Bottom of the lowest band, from local energies, in a tetragonal lattice with space group P4̄n2

A particle in the infinite continuum has H = −∇² + V, where

V = −0.4 C₁ + 0.3 C₂ − 0.8 C₃
C₁ = cos x cos z + cos y cos z
C₂ = cos x sin z − cos y sin z
C₃ = sin x sin y sin z

The coordinates are the phases bᵢ·r of the cell's reciprocal basis, so ∇² = ∂x² + ∂y² + 0.25∂z², with energies in units of ħ²b₁²/2m. Reciprocal vectors G = (h, j, l) have integer entries, and |G|² = h² + j² + 0.25l². Bound the least energy E₀, which is measured from V's mean.

Bounds are rounded outwards (lower ones down, upper ones up). Percentages come from the printed numbers.

Term by term V ≥ −(0.4×2 + 0.3×2 + 0.8×1) = −2.2, and subdividing the cell proves V ≥ v = −0.913. To improve on E₀ ≥ −0.913, write H = (∇ + ∇S)†·(∇ + ∇S) + ε, with S real and periodic. Here ε = V + ∇²S − |∇S|² is the local energy of exp(−S). The first term is nonnegative and annihilates exp(−S), so min ε ≤ E₀ ≤ max ε (Barta).

Build S from C₁, C₂ and C₃. Each symmetrized wave C below has −∇²C = tC, so its coefficient in ∇Cᵢ·∇Cⱼ is that in CᵢCⱼ times (tᵢ + tⱼ − t)/2.

wave | t | size at most
C₁ | 1.25 | 2
C₂ | 1.25 | 2
C₃ | 2.25 | 1
C₄ = cos 2z | 1 | 1
C₅ = cos x cos y | 2 | 1
C₆ = cos x cos y cos 2z | 3 | 1
C₇ = cos 2x + cos 2y | 4 | 2
C₈ = sin 2x sin y − sin x sin 2y | 5 | 2
C₉ = cos 2x cos 2z + cos 2y cos 2z | 5 | 2
C₁₀ = cos 2x sin 2z − cos 2y sin 2z | 5 | 2
C₁₁ = sin 2x sin y cos 2z − sin x sin 2y cos 2z | 6 | 2
C₁₂ = sin 2x sin y sin 2z + sin x sin 2y sin 2z | 6 | 2
C₁₃ = cos 2x cos 2y | 8 | 1
C₁₄ = cos 2x cos 2y cos 2z | 9 | 1

C₁² = 1/2 + (1/2) C₄ + C₅ + C₆ + (1/4) C₇ + (1/4) C₉, so |∇C₁|² = 5/8 + (3/8) C₄ + (1/4) C₅ − (1/4) C₆ − (3/16) C₇ − (5/16) C₉
C₁C₂ = (1/4) C₁₀, so ∇C₁·∇C₂ = −(5/16) C₁₀
C₁C₃ = (1/4) C₁₂, so ∇C₁·∇C₃ = −(5/16) C₁₂
C₂² = 1/2 − (1/2) C₄ − C₅ + C₆ + (1/4) C₇ − (1/4) C₉, so |∇C₂|² = 5/8 − (3/8) C₄ − (1/4) C₅ − (1/4) C₆ − (3/16) C₇ + (5/16) C₉
C₂C₃ = (1/4) C₈ − (1/4) C₁₁, so ∇C₂·∇C₃ = −(3/16) C₈ + (5/16) C₁₁
C₃² = 1/8 − (1/8) C₄ − (1/8) C₇ + (1/8) C₉ + (1/8) C₁₃ − (1/8) C₁₄, so |∇C₃|² = 9/32 − (7/32) C₄ − (1/32) C₇ − (1/32) C₉ − (7/32) C₁₃ + (9/32) C₁₄

For S = s₁C₁ + s₂C₂ + s₃C₃, ε has mean −0.625 s₁² − 0.625 s₂² − 0.28125 s₃², and its terms include C₁ times −0.4 − 1.25 s₁, C₂ times 0.3 − 1.25 s₂ and C₃ times −0.8 − 2.25 s₃.

The coefficients −0.32, 0.24 and −16/45 would make ∇²S cancel V. Tuned for a term-by-term estimate, S = −0.32 C₁ + 0.24 C₂ − 0.35 C₃ gives
ε = −0.134453125 − 0.0125 C₃ + 0.009996875 C₄ − 0.0112 C₅ + 0.04 C₆ + 0.033828125 C₇ − 0.0315 C₈ + 0.017828125 C₉ − 0.048 C₁₀ + 0.0525 C₁₁ + 0.07 C₁₂ + 0.026796875 C₁₃ − 0.034453125 C₁₄.
The waves add up to at most 0.6423 in size, so E₀ ≥ −0.777.

Tuned for the true minimum, S = −0.25 C₁ + 0.19 C₂ − 0.3 C₃ gives
ε = −0.0869375 − 0.0875 C₁ + 0.0625 C₂ − 0.125 C₃ + 0.0097875 C₄ − 0.0066 C₅ + 0.02465 C₆ + 0.0213 C₇ − 0.021375 C₈ + 0.0110625 C₉ − 0.0296875 C₁₀ + 0.035625 C₁₁ + 0.046875 C₁₂ + 0.0196875 C₁₃ − 0.0253125 C₁₄.
At (0, π/2, 3π/2), ε ≈ −0.204, and subdivision proves −0.221 ≤ ε ≤ 0.18 everywhere.

Since min ε is concave in S, it can be maximized numerically, and then proved by subdivision. The listed waves join S in order of their terms' sizes in the last ε above. The shortfall is measured from the upper end of −0.12762 ≤ E₀ ≤ −0.12761, which Ritz's method and a Schur complement give in 541 fully symmetric functions (the ground state is positive, so it has that symmetry).

waves in S | rounded coefficients of C₁, C₂, C₃ | E₀ ≥ | relative shortfall | time
C₁, C₂ and C₃ | −0.25, 0.19, −0.30 | −0.2201 | 72% | 0.1 s
+ C₁₁, C₁₂ | −0.25, 0.19, −0.30 | −0.2109 | 65% | 0.4 s
+ C₇, C₈, C₁₀ | −0.27, 0.22, −0.32 | −0.1886 | 48% | 0.5 s
+ C₄, C₅, C₆, C₉, C₁₃, C₁₄ | −0.30, 0.22, −0.34 | −0.1431 | 12% | 0.5 s
+ 14 more from the previous row's ε | −0.30, 0.23, −0.35 | −0.1327 | 4.0% | 0.9 s

Add one wave to C₁, C₂ and C₃ and optimize again, for six of the eleven others. C₇ with a rounded coefficient of 0.0046 gives E₀ ≥ −0.2167 (removing 3.7% of the shortfall), C₈ with 0.0010 gives −0.2174 (2.9%), C₁₀ with −0.0025 gives −0.2125 (8.2%) and C₁₂ with 0.0024 gives −0.2126 (8.1%). C₁₁ and C₁₄ each remove little or nothing.

Second-order perturbation theory gives −0.4²×(1/2)/1.25 − 0.3²×(1/2)/1.25 − 0.8²×(1/8)/2.25 ≈ −0.13556, which is provably too low, by about 6.2% of |E₀|.